Certifying the spin gap of a seven-site cluster with 14 bonds in the Hubbard model

The seven sites have one orbital each, and the 14 bonds are 1–2–…–7, 1–7, 2–6, 3–5, 3–6, 3–7, 4–6, 4–7 and 5–7. The Hamiltonian is H = −Σ tᵢⱼhᵢⱼ + U Σ nᵢ↑nᵢ↓, where hᵢⱼ = Σσ (c†ᵢσ cⱼσ + h.c.) hops along a bond. The hopping tᵢⱼ is −2 on 3–6, and −1 on the other bonds, with U = 6.

For six electrons in this finite lattice model, E(S) is the lowest energy with total spin S. Which spin lies lowest, and by how much?

Bounds are rounded outwards (lower ones down, upper ones up). Gaps and ratios come from the rounded numbers.

The one-electron levels are −2 (twice), −1.127, −1, 0.374, 1 and 4.753, so six free electrons close a shell below a gap of 0.127. Site by site, the frontier orbitals are (0.12, 0.36, −0.26, 0.48, 0.48, −0.26, −0.50) at −1.127 and (0, 0, 0, 0.71, −0.71, 0, 0) at −1.

S | multiplets | free electrons | E(S) ≤ (numerical eigenvector)
0 | 490 | −10.25 | −5.693
1 | 588 | −10.13 | −5.874
2 | 140 | −7.75 | −5.607
3 | 7 | −4.75 | −4.753

The trial states suggest Δ = E(0) − E(1) ≈ 0.181, but a positive lower bound on Δ needs a lower bound on E(0) above −5.874. We minimize ⟨H⟩ over moments for which ⟨A†B⟩ is a positive semidefinite matrix, and verify the dual solution in interval arithmetic. The sector enters as ⟨A†Z⟩ = 0 for Z = Σnᵢ − 6 and the total Sᶻ − S and S⁺, which annihilate a multiplet's top state. Moments are averaged over the four permutations of the sites that preserve H. Rung 0 draws A and B from 1, cᵢσ, nᵢ, nᵢ↑nᵢ↓, cᵢ↑cᵢ↓ and the spins Sᵢ, and each later rung adds a family, all together with adjoints, spin-rotated images and i ↔ j.

rung | added | moments | seconds | E(0) ≥ | E(1) ≥ | Δ ≥ | Δ ≤
0 | – | 92 and 165 | 0.1 | −9.789 | −9.789 | −3.915 | 4.096
1 | nᵢ↓cᵢ↑ on the 7 sites | 126 and 233 | 0.1 | −7.556 | −7.267 | −1.682 | 1.574
2 | Sᶻᵢcⱼ↑ + S⁻ᵢcⱼ↓ on the 14 bonds | 328 and 684 | 0.7 | −6.400 | −6.386 | −0.526 | 0.693
3 | Sᶻᵢcₖ↑ + S⁻ᵢcₖ↓ on the 7 pairs i, k two bonds apart | 484 and 1071 | 1.9 | −6.295 | −6.286 | −0.421 | 0.593
4 | nᵢcⱼ↑ on the 14 bonds | 791 and 1757 | 6.2 | −6.188 | −6.186 | −0.314 | 0.493
5 | Sᶻᵢ(nⱼ↓ − ½)cⱼ↑ + S⁻ᵢ(nⱼ↑ − ½)cⱼ↓ on the 14 bonds | 1323 and 2843 | 15 | −5.977 | −6.074 | −0.103 | 0.381
6 | Sᵢ×Sⱼ on the 14 bonds | 1334 and 2884 | 16 | −5.977 | −6.074 | −0.103 | 0.381
7 | c†ᵢσ cⱼσ′ and cᵢσ cⱼσ′ on the 14 bonds | 1437 and 3249 | 24 | −5.953 | −6.051 | −0.079 | 0.358

No rung proves Δ > 0: the last leaves 0.260 between the bounds on E(0), which is 1.4 times the expected gap. Here the sectors are small enough for verified Cholesky factorizations of H − E. With the numerical eigenvectors they give −5.6933 ≤ E(0) ≤ −5.6932 and −5.8748 ≤ E(1) ≤ −5.8747, so 0.1814 ≤ Δ ≤ 0.1816. They also give E(S) ≥ −5.6078 for every remaining spin, so the ground state is a triplet. The differences of each rung's two lower bounds, −0.289, −0.014, −0.009, −0.002, 0.097, 0.097 and 0.098 from rung 1 on, are only estimates, and rungs 1, 2, 3 and 4 have the sign opposite to the trial states'.

Fixing Sᶻ = 0 alone could never prove this order, since the triplet has such a component too. At rung 4 the bound with no condition on the spin is −6.277, against −6.188 for S = 0.

Some uncertified moments at rung 7, beside the symmetry-averaged trial states', are:

moment | S = 0, optimum | S = 0, trial | S = 1, optimum | S = 1, trial
⟨Sᶻ₁⟩ | 0.000 | 0.000 | −0.038 | −0.077
⟨Sᶻ₂⟩ | 0.000 | 0.000 | −0.012 | 0.156
⟨Sᶻ₃⟩ | 0.000 | 0.000 | 0.156 | 0.014
⟨Sᶻ₄⟩ | 0.000 | 0.000 | 0.335 | 0.392
⟨Sᶻ₇⟩ | 0.000 | 0.000 | 0.065 | 0.108
⟨h₁₂⟩ | −0.820 | −1.078 | −0.844 | −1.028
⟨h₁₇⟩ | −1.050 | −1.042 | −0.999 | −0.986
⟨h₂₃⟩ | −0.584 | −0.344 | −0.538 | −0.370
⟨h₃₄⟩ | −0.296 | −0.177 | −0.316 | −0.173
⟨h₃₆⟩ | −0.919 | −1.491 | −0.887 | −1.451
⟨h₃₇⟩ | −0.169 | −0.225 | −0.197 | −0.155
⟨h₄₅⟩ | −0.333 | −0.504 | −0.319 | −0.390
⟨h₄₇⟩ | −0.540 | −0.360 | −0.543 | −0.579
electrons per orbital at −2.000 | 1.516 | 1.756 | 1.507 | 1.718
electrons per orbital at −1.127 | 1.306 | 0.786 | 1.286 | 1.014
electrons per orbital at −1.000 | 1.049 | 1.187 | 1.002 | 1.000
electrons per orbital at 0.374 | 0.299 | 0.190 | 0.373 | 0.245

For other values of U the first rungs give these lower bounds on Δ.

U | E(1) ≤ | E(0) ≤ | difference | rung 1 | rung 2 | rung 3 | rung 4
−8 | −22.777 | −28.112 | −5.335 | −6.358 | −6.074 | −6.038 | −5.534
−2 | −12.576 | −13.842 | −1.266 | −1.631 | −1.471 | −1.424 | −1.317
1 | −9.104 | −9.033 | 0.071 | −0.180 | 0.004 | 0.042 | 0.058
2 | −8.218 | −8.098 | 0.120 | −0.491 | −0.041 | 0.030 | 0.071
4 | −6.829 | −6.682 | 0.147 | −1.151 | −0.270 | −0.161 | −0.063
8 | −5.509 | −5.250 | 0.259 | −1.782 | −0.447 | −0.357 | −0.258
16 | −4.998 | −4.517 | 0.481 | −1.820 | −0.217 | −0.157 | −0.075